Vibrational levels v = 0 to 7 of ⁷⁵As³⁵Cl

The ³Σ⁻ state of ⁷⁵As³⁵Cl, not rotating and with electron spin ignored, is modelled in cm⁻¹ on the whole line by

H = −1.591 d²/dx² + V, V = 28640y² + 200y³ + 1800y⁴ + 500y⁵ + 600y⁶, y = 1 − e⁻ˣ < 1.

Here x = 1.5(r − 2.165) for a bond length r in Å, and the reduced mass 23.841 u gives the kinetic coefficient K = 1.591. V was fitted to CCSD(T)/def2-TZVPP energies from 1.96 to 2.48 Å (rms error 0.2 cm⁻¹ about its unrounded minimum) and made to keep a single well outside that range; the rounded numbers define H.

Enclose the eigenvalues E₀ < … < E₇. Could a single Morse curve have these 8 levels? All claims are about this model, not about experiment.

Bounds, including derived ones and any figure marked "at least", are rounded outwards (lower ones down, upper ones up). Unless stated otherwise, widths and differences come from the printed numbers.

A lower bound on E₇ from a trial function needs one on E₈ first. The Morse curve M = 28900(y + 0.0003)² − 10 lies under V, since V − M ≈ 9.997 − 17.34y − 260y² + 200y³ + 1800y⁴ + 500y⁵ + 600y⁶ is never negative for y ≤ 1 (Sturm's theorem). Its levels, 428.9871(v + ½) − 1.591(v + ½)² − 10, are lower bounds by the min–max principle: E₀ ≥ 204.0, E₁ ≥ 629.9, E₂ ≥ 1052.5, E₃ ≥ 1471.9, E₄ ≥ 1888.2, E₅ ≥ 2301.3, E₆ ≥ 2711.1, E₇ ≥ 3117.9 and E₈ ≥ 3521.4.

As trial functions take φ_v = exp(−(134.14 − v)x − 134.6e⁻ˣ) L_v^(268.28 − 2v)(269.2e⁻ˣ), with L a Laguerre polynomial. They are the eigenfunctions of a Morse curve close to 28824(y + 0.000297)², and their mean energies ε and variances σ² are rational. Kato's inequalities, ε − σ²/(β − ε) ≤ E_v ≤ ε + σ²/(ε − α) for E_(v−1) ≤ α < ε < β ≤ E_(v+1), pass each level's best bound so far to its neighbour. Going down, the first step is 3122.08194 − 12.102/(3521.4 − 3122.08194) for E₇. Going up from E₀ ≤ 213.1454, the first step is 637.22293 + 3.456/424.07753 for E₁.

v | ε | σ² | lower | upper
0 | 213.14534 | 1.436 | 213.1419 | 213.1454
1 | 637.22293 | 3.456 | 637.2147 | 637.2311
2 | 1058.45568 | 4.8812 | 1058.4440 | 1058.4673
3 | 1476.84760 | 5.2604 | 1476.8349 | 1476.8602
4 | 1892.40254 | 4.8517 | 1892.3907 | 1892.4143
5 | 2305.12423 | 4.6223 | 2305.1129 | 2305.1355
6 | 2715.01622 | 6.2468 | 2715.0008 | 2715.0315
7 | 3122.08194 | 12.102 | 3122.0516 | 3122.1117

Lehmann's method uses all functions at once: if (H − λ)(H − 3521.4) is negative on a j-dimensional space, at least j levels lie between λ and 3521.4, and as at most 8 lie below that, E_(8−j) > λ. Take exp(−(127.14 + k)x − 134.6e⁻ˣ) for k = 0, …, N − 1, which span φ₀ to φ₇ at N = 8. With Ritz values from above, the widths for some of the levels, in parts per million of the fundamental (424.1 cm⁻¹), are as follows. The first row is the table above, and the others are taken before rounding. Only the first row's time includes optimizing the exponents.

functions | E₀ | E₁ | E₃ | E₅ | E₆ | E₇ | time
one each | 8.3 | 39 | 60 | 53 | 72 | 140 | 800 ms
N = 8 | <0.001 | <0.001 | 0.11 | 5.2 | 14 | 61 | 9 ms
N = 12 | <0.001 | <0.001 | <0.001 | <0.001 | <0.001 | 2.3 | 10 ms
N = 16 | <0.001 | <0.001 | <0.001 | <0.001 | <0.001 | <0.001 | 20 ms

For v = 3, 4 and 5, ε is provably below E_v (by up to 0.0010), so the mean alone would have been a false upper bound. The best of these enclosures for ⁷⁵As³⁵Cl, rounded outwards, are:

v | E_v | E_v − 2E_(v−1) + E_(v−2)
0 | [213.14256, 213.14257] | –
1 | [637.22049, 637.22050] | –
2 | [1058.45454, 1058.45455] | [−2.84390, −2.84386]
3 | [1476.84789, 1476.84790] | [−2.84072, −2.84068]
4 | [1892.40355, 1892.40356] | [−2.83771, −2.83767]
5 | [2305.12435, 2305.12436] | [−2.83488, −2.83484]
6 | [2715.01296, 2715.01297] | [−2.83221, −2.83217]
7 | [3122.07189, 3122.07190] | [−2.82970, −2.82966]

A Morse spectrum has equal second differences, so these levels are not one. Extrapolating it from the lowest three gives 21E₂ − 35E₁ + 15E₀ for v = 7. That lies in [3121.96624, 3121.96695], and is too low by at least 0.10 cm⁻¹.

Gaps and ratios use the printed bounds unless stated. Intermediate decimals and uncertified values are each rounded from full precision.